Dicke model of 50 + 1 qubits with a direct dipole coupling

Qubits with Pauli matrices X, Y, Z form groups of N = 50 and 1, and Σₛ sums over group s. They couple to an untruncated mode through q = a + a† and yₛ = ΣₛXᵢ/√Nₛ. In units of a's quantum,
H = a†a + 0.125Σ₁Zᵢ + 0.25Σ₂Zᵢ + 0.6qy₁ + 0.5qy₂ + 0.25y₁y₂.
Enclose the ground energy E over all spin sectors, and ⟨q²⟩.

Bounds are rounded outwards (lower ones down, upper ones up), and product states' energies are rounded up. Gaps come from the printed numbers.

With |A|² = A†A, a†a = |a − a†|²/4 + q²/4 − 1/2, so the commuting coordinates x = (q, y₁, y₂) have the potential xᵀKx/4, with K = [1, 1.2, 1; 1.2, 0, 0.5; 1, 0.5, 0]. The qubits' splittings are Δ = 0.25, 0.5. If each group were an oscillator (Holstein–Primakoff), the squared frequencies would be the eigenvalues of diag(1, 0.25, 0.5)(K + diag(0, 0.25, 0.5)), so z³ − 1.3125z² − 0.563125z − 0.013125 = 0 and z ≈ −0.320, −0.0248, 1.66. A negative root means that ⟨X⟩ = 0 is unstable at large N, so there is no estimate. A product state with ⟨X⟩ = 0.987, 0.996, and each mode in its best Gaussian state, gives E ≤ −21.24281. Ritz's method on 992 permutation-symmetric states about it gives E ≤ −21.24699, a gain of C ≈ 0.00418.

From below, subtract |A|²/4 for one operator A on each mode and each qubit, as if the ground state were a Gaussian in x.
For a: A = (a − a†) + 0.9988q + 1.203y₁ + 0.9676y₂. Its commutator leaves (0.9988 − 1)/2 = −0.0006.
For a qubit of group 1: A = −icY + 1.241(X − y₁/√50) + (0.0415q + 0.1149y₁ − 0.4096y₂)/√50. Its own X has the weight 1.241 + (0.1149 − 1.241)/50 = 1.218478, so c = 0.25/1.218478 ≈ 0.205174 makes the commutator supply 0.125Z. In the sum over the group, Σ(X − y/√N)² = N − y² and its cross terms cancel, so the group costs 50(c² + 1.241²)/4 ≤ 19.77722.
For the single qubit: A = −icY + 0.023q − 0.2815y₁ + 2.1914y₂, with c = 0.5/2.1914. Adding 2.4304²(y₂² − 1)/4 = 0 makes its cost (c² + 2.4304²)/4 ≤ 1.48973.
Let W's rows be the linear forms in x that end each A. What is left of K is
K + diag(0, 1.241², 2.4304²) − WᵀW = [0.00014731, 0.00014975, 0.00015732; 0.00014975, 0.00042774, −0.00008066; 0.00015732, −0.00008066, 0.00058828].
That is positive semidefinite, with the nonzero pivots 1.5e-4, 2.8e-4, 2.1e-4, so E ≥ −0.0006 − 19.77722 − 1.48973 = −21.26755.

With more digits, and with parts of W left out:
restriction | lower bound | gap/C | time
no x in the mode's A (adiabatic) | −21.744 | 119 | 20 ms
W diagonal | −22.001 | 180 | 20 ms
no q in the qubits' A | −21.266 | 4.5 | 20 ms
no y in the mode's A | −21.741 | 118 | 20 ms
no restriction | −21.26485 | 4.3 | 20 ms

Re-optimized squares give H + 0.01q² ≥ −20.41284 and H − 0.01q² ≥ −22.18927. Subtracting E ≤ −21.24699 and dividing shows 83.415 ≤ ⟨q²⟩ ≤ 94.228 in the ground state, where a's vacuum has 1.

With one thing changed, and C taken afresh in each row:
change | product state's ⟨X⟩ | its energy | oscillator estimate | E | gap/C
mode–qubit couplings × 0.25 | 0.31, −0.892 | −6.591 | unstable | [−6.673, −6.644] | 0.55
× 0.5 | 0.773, −0.936 | −7.308 | unstable | [−7.389, −7.343] | 1.3
× 0.75 | 0.954, 0.96 | −11.854 | unstable | [−11.905, −11.870] | 2.2
× 1.5 | 0.998, 1 | −49.0583 | unstable | [−49.0733, −49.0650] | 1.2
× 2 | 0.999, 1 | −88.3231 | unstable | [−88.3324, −88.3275] | 1.1
each N × 4 | 0.987, 0.996 | −84.9712 | unstable | [−84.9929, −84.9756] | 3.9
each N × 20 | 0.987, 0.996 | −424.8563 | unstable | [−424.8793, −424.8619] | 3.1